Lower bounds from spin-reflection positivity for a 12-site piece of the triangular lattice in the attractive Hubbard model

The sites, with one orbital each, lie on a triangular grid:

   1   2
 3   4   5   6   7   8
   9  10  11      12

The 20 nearest-neighbour bonds are 1–2, 3–4–5–6–7–8, 9–10–11, 1–3, 1–4, 2–4, 2–5, 3–9, 4–9, 4–10, 5–10, 5–11, 6–11, 7–12 and 8–12. The Hamiltonian is H = −t Σ hᵢⱼ + U Σ nᵢ↑nᵢ↓, where hᵢⱼ = Σσ (c†ᵢσ cⱼσ + h.c.) hops along a bond. Here t = 1 and U = −2, so energies are in units of t.

E(N) is the lowest energy of this finite lattice model with N electrons. We certify E(4) and its even neighbours.

Bounds are rounded outwards (lower ones down, upper ones up), unless marked ≈. Differences and percentages come from the printed numbers, and errors marked < are rounded up.

Every multiplet of 4 electrons has a state with two of each spin. Its amplitudes form a 66×66 matrix W, indexed by the up and down occupations a and b. H acts as L(W) = TW + WT + D∘W, where T is the one-body operator for two spinless fermions, ∘ multiplies entries and D(a, b) = −2a·b. So D is minus a Gram matrix.

Replacing a Hermitian W by |W| can't raise that term and changes no other, so some lowest state has W₀ ⪰ 0 (Lieb). If W ≻ 0 and L(W) ⪰ eW, then E(4) tr(W₀W) = tr(W₀L(W)) ≥ e tr(W₀W). This matrix form of Barta's bound needs only 66×66 factorizations for 4,356 amplitudes. The one-electron levels are −3.894, −2.350, −1.845, −1.037, −0.290, 0.468, 1 (twice), 1.256, 1.649, 1.849 and 2.194. W = 1 has L(W) = 2T − 4, so the lowest two give e ≈ 2×(−6.244) − 4 = −16.488. The best determinant found gives −13.24827 and a converged Lanczos vector −13.47164. Errors below are measured from the latter, as shares of the correlation energy between the two, 0.22337.

The matrix exp(−βT) is a number-projected BCS state, and multiplying its entries by exp(−gD), a Gutzwiller factor, keeps it positive. With tr W² = 1 and δ = 10⁻⁷ added to the diagonal, the largest e and the Rayleigh quotient bracket E(4) (a dash is below −100):

β | g = 0 | g = 0.05 | g = 0.1 | g = 0.2 | g = 0.3
0.3 | [−14.39, −10.5] | [−14.5, −10.1] | [−14.6, −9.8] | [−14.8, −9.0] | [−15.0, −8.2]
0.5 | [−13.94, −12.3] | [−13.99, −12.1] | [−14.07, −11.9] | [−14.25, −11.2] | [−14.45, −10.4]
0.7 | [−44, −12.96] | [−14.34, −12.91] | [−13.82, −12.80] | [−13.98, −12.3] | [−14.17, −11.7]
1.5 | [–, −13.24] | [−34, −13.33] | [−17.4, −13.383] | [−13.68, −13.29] | [−13.84, −12.95]
3 | [–, −13.27] | [−46, −13.379] | [−30, −13.438] | [−33, −13.397] | [−37, −13.11]
10 | [–, −13.23] | [−93, −13.33] | [−68, −13.388] | [−49, −13.36] | [−60, −13.11]

The best lower bound here, at β = 1.5 and g = 0.2, errs by 93%, and the best upper bound, at β = 3 and g = 0.1, by 15%. The latter state's own lower bound is worse than that of W = 1. Lanczos vectors grown from W = 1 needn't be positive, so δ is tuned for their lower bounds.

steps | least eigenvalue of W | δ | E(4) ≥ | error | E(4) ≤ | error
4 | −0.03 | 0.1 | −14.08 | 272% | −12.711 | 341%
8 | −0.006 | 0.1 | −13.87 | 178% | −13.428 | 20%
12 | −0.002 | 0.1 | −14.05 | 259% | −13.4702 | 0.64%
16 | −10⁻⁵ | 0.001 | −13.490 | 8.2% | −13.47158 | 0.027%
24 | −10⁻⁵ | 10⁻⁴ | −13.4787 | 3.2% | −13.47164 | <0.005%

After 59 Lanczos steps, W's eigenvalues begin 0.956, 0.239, 0.085, 0.065 and 0.056. With δ = 10⁻⁷ it proves −13.47166 ≤ E(4) ≤ −13.47164, in 0.03 s. Other sectors go the same way.

N | size of W | free electrons | E(N) ≥ | E(N) ≤ | E(N) − E(N − 2)
2 | 12 | −7.788 | −8.1552 | −8.1551 | –
4 | 66 | −12.488 | −13.4717 | −13.4716 | [−5.3166, −5.3164]
6 | 220 | −16.178 | −18.1831 | −18.1830 | [−4.7115, −4.7113]
8 | 495 | −18.252 | −21.5119 | −21.5118 | [−3.3289, −3.3287]

So at N = 4 the next pair costs 0.6049 to 0.6053 more than the last, against 1.010 for free electrons.